A waveguide of width 4 with two bulges

x | 0 | 1 | 4 | 5 | 8 | 14 | 15 | 19 | 21 | 25 | 27 | 33
ceiling | 4 | 1 | 3 | 4 | 6 | 4 | 2 | 2 | 1 | 4 | 1 | −1
floor | 0 | −1 | 0 | 0 | −1 | −2 | −2 | −1 | −2 | −2 | −3 | −5

Two hard walls run straight between these heights, and level beyond them. Bound the eigenvalues λₙ of −∇² below the continuum.

Bounds are rounded outwards (lower ones down, upper ones up), and all levels with the potential V are rounded down. Gaps and percentages come from the printed numbers.

The continuum's edge is π²/16 = 0.6168503. A cross-section of width w costs at least V = π²/w², so the lowest level of −f″ + Vf is a lower bound. Trial states f(x) times the local transverse ground state instead see W = V + (π²(a² + ab + b²)/3 + (a − b)²/4)/w², where a and b are the floor's and ceiling's slopes. So every level of −f″ + Wf is an upper bound (Born–Huang).

x | w | a, b | Ww²
0 to 1 | 4 to 2 | −1, −3 | 16π²/3 + 1 = 53.64
1 to 4 | 2 to 3 | 1/3, 2/3 | 34π²/27 + 1/36 = 12.46
4 to 5 | 3 to 4 | 0, 1 | 4π²/3 + 1/4 = 13.41
5 to 8 | 4 to 7 | −1/3, 2/3 | 10π²/9 + 1/4 = 11.22
8 to 14 | 7 to 6 | −1/6, −1/3 | 115π²/108 + 1/144 = 10.52
14 to 15 | 6 to 4 | 0, −2 | 7π²/3 + 1 = 24.03
15 to 19 | 4 to 3 | 1/4, 0 | 49π²/48 + 1/64 = 10.09
19 to 21 | 3 | −1/2, −1/2 | 5π²/4 = 12.34
21 to 25 | 3 to 6 | 0, 3/4 | 19π²/16 + 9/64 = 11.86
25 to 27 | 6 to 4 | −1/2, −3/2 | 25π²/12 + 1/4 = 20.81
27 to 33 | 4 | −1/3, −1/3 | 10π²/9 = 10.97

At the energy edge − κ², the solution that decays on the left starts with f′/f = κ. By Sturm, a level lies lower exactly if f has a node or ends with f′/f < −κ. In unit steps, integrate with each step's least V at κ = 0.58, and with its largest W at κ = 0.5. The integration carries unrounded values.

to x | w there | least V | f′/f | largest W | f′/f
1 | 2 | 0.617 | 0.580 | 13.409 | 3.607
2 | 7/3 | 1.813 | 1.165 | 3.114 | 1.703
3 | 8/3 | 1.388 | 1.065 | 2.288 | 1.404
4 | 3 | 1.097 | 0.928 | 1.752 | 1.197
5 | 4 | 0.617 | 0.670 | 1.490 | 1.075
6 | 5 | 0.395 | 0.474 | 0.701 | 0.699
7 | 6 | 0.274 | 0.317 | 0.449 | 0.463
8 | 7 | 0.201 | 0.178 | 0.312 | 0.276
9 | 41/6 | 0.201 | 0.082 | 0.225 | 0.099
10 | 20/3 | 0.211 | 0.010 | 0.237 | −0.034
11 | 13/2 | 0.222 | −0.049 | 0.249 | −0.162
12 | 19/3 | 0.234 | −0.101 | 0.262 | −0.325
13 | 37/6 | 0.246 | −0.152 | 0.277 | −0.630
14 | 6 | 0.260 | −0.204 | 0.292 | −1.996
15 | 4 | 0.274 | −0.264 | 1.502 | node
16 | 15/4 | 0.617 | 0.051 | 0.718 | –
17 | 7/2 | 0.702 | 0.404 | 0.824 | –
18 | 13/4 | 0.806 | 0.634 | 0.955 | –
19 | 3 | 0.934 | 0.771 | 1.121 | –
20 | 3 | 1.097 | 0.880 | 1.371 | –
21 | 3 | 1.097 | 0.900 | 1.371 | –
22 | 15/4 | 0.702 | 0.709 | 1.318 | –
23 | 9/2 | 0.487 | 0.543 | 0.843 | –
24 | 21/4 | 0.358 | 0.404 | 0.586 | –
25 | 6 | 0.274 | 0.283 | 0.430 | –
26 | 5 | 0.274 | 0.216 | 0.832 | –
27 | 4 | 0.395 | 0.270 | 1.301 | –
28 | 4 | 0.617 | 0.461 | 0.685 | –
29 | 4 | 0.617 | 0.540 | 0.685 | –
30 | 4 | 0.617 | 0.567 | 0.685 | –
31 | 4 | 0.617 | 0.576 | 0.685 | –
32 | 4 | 0.617 | 0.579 | 0.685 | –
33 | 4 | 0.617 | 0.580 | 0.685 | –

The first ends above −0.58 with no node, so no level is below 0.2804. The second has a node, so λ₁ ≤ 0.3669. These and finer steps give these levels, where with V only the first is a bound:

step | levels with V | with W
1 | 0.2898, 0.4675, 0.4817 | 0.3577
1/4 | 0.3013, 0.5037, 0.5100 | 0.3400, 0.60842
1/32 | 0.3051, 0.5158, 0.5197 | 0.3355, 0.5960

Cutting off a lead 1.5 widths down with a Robin wall of coefficient κ leaves a tail that costs at least its threshold minus κ². So λₙ is at least the smaller of that and the cut region's n-th level, which finite elements bound by Lehmann–Goerisch. The same functions, with tails that decay at the rate κ, give upper bounds. Binding is the edge minus the upper bound.

n | κ | lower | upper | binding/edge | gap/binding
1 | 0.5369 | 0.328457 | 0.328458 | 46.8% | 0.00035%
2 | 0.2241 | 0.566579 | 0.566585 | 8.15% | 0.012%

Neumann cuts at x = 0 and 33 leave level 3 at or above 0.6318, so exactly two levels lie below the edge. Of the binding energies of the first two, in steps of 1/32, V gives 108% and 201%, and W gives 98% and 41%. The stepped V also has one spurious level.